He₂³⁺ at a bond length of 1.5 in a magnetic field of 6: a lower bound from the local energy, built term by term

An electron moves around two fixed nuclei on the z axis: A, of charge 2, at z = −0.75, and B, of charge 2, at z = 0.75. Its distances are a from A, b from B and ρ from the axis. A magnetic field of strength 6 is parallel to z. In the symmetric gauge, and with spin left out, it adds 6²/8 times the squared distance from the axis. E is the lowest level with angular momentum 0 about the z axis. In atomic units, without the constant Coulomb energy between A and B,
  H = −∇²/2 + V, with V = −2/a − 2/b + 9ρ²/2.
A large variational calculation gives E ≈ −2.43807 (computed), and the continuum starts at 3. The task is to prove a lower bound without a basis set.

Use the prolate spheroidal coordinates λ = 2(a + b)/3 and μ = 2(a − b)/3, and let p = λ² − μ², so that λ ≥ 1, −1 ≤ μ ≤ 1 and V = 81(1 − μ²)(λ² − 1)/32 − 16λ/(3p). The lowest state is unique and has no nodes, so it is a function of λ and μ that is even in μ. With Δ = ∇²,
  |∇λ|² = 16(λ² − 1)/(9p), |∇μ|² = 16(1 − μ²)/(9p), ∇λ·∇μ = 0, Δλ = 32λ/(9p), Δμ = −32μ/(9p).

The local energy of φ = exp(−S) is
  W = Hφ/φ = V + ΔS/2 − |∇S|²/2.
For any state ψ of this form, integration by parts gives ⟨ψ|H − W|ψ⟩ = ∫|∇ψ − ψ∇φ/φ|²/2 ≥ 0, so E ≥ inf W (Barta's inequality). Here S must be finite inside the region. It may have cusps, but no kink across a surface, which would add a delta function to W. W is concave in the coefficients of S, so optimizing them is a convex problem with one constraint for each configuration, and only a few constraints are active. Adding a multiple of f to S changes W at the rate Δf/2 − ∇S·∇f. It can raise the best bound by at most its coefficient times the sum of these rates, weighted by the active constraints' Lagrange multipliers. Limits are for ε → 0⁺. Where W diverges, the constraint is that its leading coefficient is not negative, and the rates are those of that coefficient. The rates use the printed coefficients. Multipliers and optimized values are only computed. The multipliers add up to 1, apart from those where W diverges, and negligible ones are left out. “Proved” means that W ≥ the bound, with its denominators cleared, was verified rigorously for all configurations by Bernstein subdivision. Proved bounds are rounded down, and the gaps and their percentages come from the bounds and E as printed.

Start with S = αλ, for which
  W = −8α²(λ² − 1)/(9p) + 81(1 − μ²)(λ² − 1)/32 + 16(α − 3)λ/(9p).
With α = 3, E ≥ −8 is proved, which leaves a gap of 5.6 to the computed E.
At the optimum, the active constraints are:
  (1) λ = 1.5, μ = 1 (on the axis, 0.38 from B): W = −8α²/9 + 32α/15 − 6.4, multiplier 1
  (2) λ = 1 + ε, μ = 1 (at B): εW → 8α/9 − 8/3, multiplier 3.6

Each new term comes from a scan of simple ones, with constants sized from the variational wave function. Every candidate in turn is added, with all the coefficients roughly optimized, and one is picked by how much of the gap it closes, with a penalty for a long Δf. The other candidates shown are sampled afterwards, favouring those that gain, but leaving out any that beat it or nearly tie. Pairs of the candidates shown are tried too, though some may be skipped. A pair is kept only if it looks clearly better than those tried that include the term picked and have no tiny coefficient. The search also tries dropping a term that it added earlier, or changing any constant in it. These tries are reported only when they are adopted.

Round 1. About 45 candidates are tried for a term βf, including these:
  f = ln(5 + λ² − μ²), Δf = (64(λ² − μ² − λ⁴ + μ⁴)/(5 + λ² − μ²)² − 32(2 − 3λ² − 3μ²)/(5 + λ² − μ²))/(9p).
  f = μ⁴, Δf = 64(3μ² − 5μ⁴)/(9p).
  f = μ², Δf = 32(1 − 3μ²)/(9p).
  f = ln(λ² + μ²), Δf = 32(2 + λ² + μ²)/(9(λ² + μ²)²).
  f = 1/λ², Δf = 32(1/λ² − 3/λ⁴)/(9p).
With all the coefficients optimized again:
  f | rates at (1), (2) | weighted sum | best β | bound
  ln(5 + λ² − μ²) | −1.0, 0.71 | 1.6 | 3.3 | −4.7
  μ⁴ | −5.7, −3.6 | −19 | −0.37 | −4.3
  μ² | −2.8, −1.8 | −9.3 | −0.74 | −3.6
  ln(λ² + μ²) | −4.0, 0 | −4 | no gain (meaning under about 1% of what is left to gain)
  1/λ² | 2.9, −1.8 | −3.6 | no gain
Keep μ², so that S = αλ + βμ².
With β = −0.7 and α = 1.9, E ≥ −3.69 is proved, which leaves a gap of 1.3.
At the optimum, the active constraints are:
  (1) λ = 2.15, μ = 1 (on the axis, 0.86 from B): W = −8α²/9 + 13760α/13041 − 12800β/13041 − 13760/4347, multiplier 0.58
  (2) λ = 1, μ = 0.66 (between A and B, 0.26 from B): multiplier 0.42
Constraint (1) lies on μ = 1, where
  W = −8α²/9 − 32β/(9(λ² − 1)) + 16(α − 3)λ/(9(λ² − 1)).

Round 2. About 40 candidates are tried for a term γf, including these:
  f = ln(λ² + μ²).
  f = (1 − μ²)(λ² − 1)/(5 + λ²), Δf = (64(λ² − μ²)/(5 + λ²) − 32(1 − 8λ² − μ² + 7λ⁴ + 8λ²μ² − 7λ⁴μ²)/(5 + λ²)² + 128(λ² − 2λ⁴ − λ²μ² + λ⁶ + 2λ⁴μ² − λ⁶μ²)/(5 + λ²)³)/(9p).
  f = μ⁶, Δf = 32(5μ⁴ − 7μ⁶)/(3p).
  f = μ²/(1 + μ²), Δf = (32(1 − 3μ²)/(1 + μ²) + 32(7μ⁴ − 5μ²)/(1 + μ²)² + 128(μ⁴ − μ⁶)/(1 + μ²)³)/(9p).
  f = (1 − μ²)(λ² − 1)/(5 + λ), Δf = (64(λ² − μ²)/(5 + λ) + 96(λ − λ³ − λμ² + λ³μ²)/(5 + λ)² + 32(1 − 2λ² − μ² + λ⁴ + 2λ²μ² − λ⁴μ²)/(5 + λ)³)/(9p).
With all the coefficients optimized again:
  f | rates at (1), (2) | weighted sum | best γ | bound
  ln(λ² + μ²) | −2.2, 4.5 | 0.61 | 0.50 | −3.43
  (1 − μ²)(λ² − 1)/(5 + λ²) | 0.37, 0.59 | 0.46 | 2.8 | −3.17
  μ⁶ | −2.9, 4.7 | 0.29 | no gain
  μ²/(1 + μ²) | −0.25, −0.46 | −0.34 | −0.20 | −3.57
  (1 − μ²)(λ² − 1)/(5 + λ) | 0.50, 0.59 | 0.54 | 2.9 | −3.06
Keep (1 − μ²)(λ² − 1)/(5 + λ), so that S = αλ + βμ² + γ(1 − μ²)(λ² − 1)/(5 + λ).
With γ = 3, β = −0.65 and α = 1.71, E ≥ −3.07 is proved, which leaves a gap of 0.63.
At the optimum, the active constraints are:
  (1) λ = 1.269, μ = 0.77 (0.37 from B): multiplier 0.999
  (2) λ = 1, μ = 0.99 (between A and B, 0.0075 from B): multiplier 0.001
Constraint (2) lies on λ = 1, where
  W = 16β/9 + 16γ/27 − 32β²μ²/9 + 16(α − 3)/(9(1 − μ²)) − 32βμ²/(9(1 − μ²)).

Round 3. About 40 candidates are tried for a term δf, including these:
  f = ln(5 + λ²), Δf = (32(3λ² − 1)/(5 + λ²) + 64(λ² − λ⁴)/(5 + λ²)²)/(9p).
  f = (1 − μ²)(λ² − 1)/λ², Δf = 32(3/λ⁴ − 3μ²/λ⁴ − 1 − 2μ²/λ² + 3μ²)/(9p).
  f = μ²/λ, Δf = 32(1/λ − μ²/λ³ − 3μ²/λ)/(9p).
  f = 1/λ².
  f = ln(2 + μ) + ln(2 − μ), Δf = (−32μ/(2 + μ) − 16(1 − μ²)/(2 + μ)² + 32μ/(2 − μ) − 16(1 − μ²)/(2 − μ)²)/(9p).
  f = λμ⁴, Δf = 32λ(2μ² − 3μ⁴)/(3p).
One more from the sample is left out, because its weighted sum of rates is unreliable.
With all the coefficients optimized again:
  f | rates at (1), (2) | weighted sum | best δ | bound
  ln(5 + λ²) | 0.039, 30 | 0.069 | 2.6 | −2.89
  (1 − μ²)(λ² − 1)/λ² | −0.63, 3.6 | −0.63 | −0.29 | −2.93
  μ²/λ | 0.53, −260 | 0.27 | 0.16 | −3.04
  1/λ² | 1.3, −180 | 1.1 | 0.083 | −2.99
  ln(2 + μ) + ln(2 − μ) | −0.14, 56 | −0.084 | −3.8 | −2.87
  λμ⁴ | 2.4, −240 | 2.2 | 0.16 | −2.78
Keep λμ⁴, so that S = αλ + βμ² + γ(1 − μ²)(λ² − 1)/(5 + λ) + δλμ⁴.
With δ = 0.16, γ = 2.8, β = −0.94 and α = 1.6, E ≥ −2.8 is proved, which leaves a gap of 0.36.
The search went further, but those steps are left out, as each gained little or was not proved.

In all, S = 1.6λ − 0.94μ² + 2.8(1 − μ²)(λ² − 1)/(5 + λ) + 0.16λμ⁴
gives E ≥ −2.8. The gap is 6.5% of the first one, and 6.7% of the binding energy. Optimized, all the terms give −2.78, and leaving out one that was added earlier would give:
  without μ²: −3.85
  without (1 − μ²)(λ² − 1)/(5 + λ): −3.54